Critical couplings of the finite-range well r⁴(1 − r²), from Birman–Schwinger traces

In the continuum in three dimensions, H = −∇² − g v(r) (ħ = 1, mass ½), with v(r) = r⁴(1 − r²) for r < 1 and v = 0 beyond. Bound states with ℓ = 0 appear at couplings g₁ < g₂ < …. Bound the first two from the sums Tₙ = Σⱼ gⱼ⁻ⁿ, then repeat for ℓ = 1 and for ℓ = 2.

Bounds are rounded outwards (lower ones down, upper ones up). Percentages come from the printed numbers.

At zero energy the radial function is f, with f″ + 2f′/r = −g v f and f(0) = 1. It joins 1/r at r = 1 when the Jost function D(g) = f(1) + f′(1) vanishes. In f = Σ(−g)ⁿfₙ, with f₀ = 1, the step from v fₙ to fₙ₊₁ turns r^p into r^(p+2)/((p + 2)(p + 3)). With D = Σ(−g)ⁿdₙ, so that dₙ₊₁ = ∫₀¹ r v fₙ dr:

v f₀ = r⁴ − r⁶
f₁ = r⁶/42 − r⁸/72
d₁ = 1/6 − 1/8 = 1/24 ≈ 0.04166667
v f₁ = r¹⁰/42 − 19r¹²/504 + r¹⁴/72
f₂ = r¹²/6552 − 19r¹⁴/105840 + r¹⁶/19584
d₂ = 1/504 − 19/7056 + 1/1152 = 1/6272 ≈ 0.0001594388
d₃ ≈ 2.253516×10⁻⁷, d₄ ≈ 1.654709×10⁻¹⁰

Decimals are shown rounded, and later steps use unrounded values. D is the determinant Π(1 − g/gⱼ) of a positive kernel, so T₁ = d₁, T₂ = d₁T₁ − 2d₂, and so on by Newton's identities:

T₂ = 1/576 − 1/3136 = 5/3528 ≈ 0.0014172336
T₃ = 5/84672 − 1/150528 + 55663/82335052800 = 271/5105100 ≈ 0.000053084171
T₄ ≈ 2.2118404×10⁻⁶ − 2.2596198×10⁻⁷ + 9.3896487×10⁻⁹ − 6.6188348×10⁻¹⁰ ≈ 1.9946062×10⁻⁶

Positivity means Tₙ^(−1/n) < g₁ < Tₙ₋₁/Tₙ. By Bonferroni's inequalities, the first zero of D cut off at order n is a lower bound for odd n and an upper one for even n. A validated node count gives 26.6094998 < g₁ < 26.6094999, and brackets give each printed bound's relative error, from the middle of that interval.

n | Tₙ^(−1/n) | Tₙ₋₁/Tₙ | zero at order n
1 | 24.0 (9.8%) | none | 24.0 (9.8%)
2 | 26.563 (0.17%) | 29.4 (10%) | 26.74 (0.49%)
3 | 26.6079 (0.0060%) | 26.698 (0.33%) | 26.6070 (0.0094%)
4 | 26.609438 (0.00023%) | 26.6139 (0.017%) | 26.609530 (0.00011%)

Four traces also define a 2×2 Ritz problem, (T₁ − gT₂)(T₃ − gT₄) = (T₂ − gT₃)², or g² − 885.5618g + 22857.68 = 0. Its roots G₁ ≈ 26.6112 and G₂ ≈ 858.95 give g₁ ≤ 26.6112, 2.6 times closer than T₃/T₄, and g₂ ≤ 859. Taking G₂⁻⁴ ≈ 1.84×10⁻¹² out of T₄ raises that trace's bound from 26.609438 to g₁ ≥ 26.609444, which removes 9.7% of its error. Taking G₁⁻² ≈ 0.00141212 out of T₂ gives g₂ ≥ 442, which is 8.7% below the node count's g₂ ≈ 484.10.

For ℓ = 1, the divisor is (p + 2)(p + 5) and D = f(1) + f′(1)/3:
v f₀ = r⁴ − r⁶
f₁ = r⁶/54 − r⁸/88
d₁ = 1/18 − 1/24 = 1/72 ≈ 0.01388889
v f₁ = r¹⁰/54 − 71r¹²/2376 + r¹⁴/88
f₂ = r¹²/9720 − 71r¹⁴/565488 + r¹⁶/26752
d₂ = 1/1944 − 71/99792 + 1/4224 = 95/2395008 ≈ 0.00003966584
d₃ ≈ 4.748193×10⁻⁸, d₄ ≈ 3.107609×10⁻¹¹
T₂ = 1/5184 − 95/1197504 = 17/149688 ≈ 0.0001135696
T₃ = 17/10777536 − 95/172440576 + 2181847/15317034163200 = 9991/8547452100 ≈ 1.168886×10⁻⁶
T₄ ≈ 1.623453×10⁻⁸ − 4.50483×10⁻⁹ + 6.5947×10⁻¹⁰ − 1.2430×10⁻¹⁰ ≈ 1.226487×10⁻⁸
Then g² − 1412.285g + 125336.1 = 0, so 95.024 ≤ g₁ ≤ 95.16 and, from T₂, 564 ≤ g₂ ≤ 1318.

For ℓ = 2, the divisor is (p + 2)(p + 7) and D = f(1) + f′(1)/5:
v f₀ = r⁴ − r⁶
f₁ = r⁶/66 − r⁸/104
d₁ = 1/30 − 1/40 = 1/120 ≈ 0.008333333
v f₁ = r¹⁰/66 − 85r¹²/3432 + r¹⁴/104
f₂ = r¹²/13464 − 85r¹⁴/912912 + r¹⁶/34944
d₂ = 1/3960 − 17/48048 + 1/8320 = 109/5765760 ≈ 0.00001890471
d₃ ≈ 1.956008×10⁻⁸, d₄ ≈ 1.151761×10⁻¹¹
T₂ = 1/14400 − 109/2882880 = 19/600600 ≈ 0.00003163503
T₃ = 19/72072000 − 109/691891200 + 144253/2458289433600 = 293/1778276500 ≈ 1.647663×10⁻⁷
T₄ ≈ 1.3730523×10⁻⁹ − 5.980510×10⁻¹⁰ + 1.630007×10⁻¹⁰ − 4.60705×10⁻¹¹ ≈ 8.919315×10⁻¹⁰
Then g² − 2078.312g + 348458.0 = 0, so 182.98 ≤ g₁ ≤ 183.95 and, from T₂, 693 ≤ g₂ ≤ 1895.

In these two cases node counts give g₁ ≈ 95.035 and 183.09, and g₂ ≈ 652.80 and 839.77, so g₂/g₁ goes from 18.2 to 6.87 and 4.59. Bargmann's 1/T₁ now falls short of g₁ by 24% and 34%, and T₂^(−1/2) by 1.3% and 2.9%. Since 183.95 < 442, the first ℓ = 2 level binds before the second ℓ = 0 level.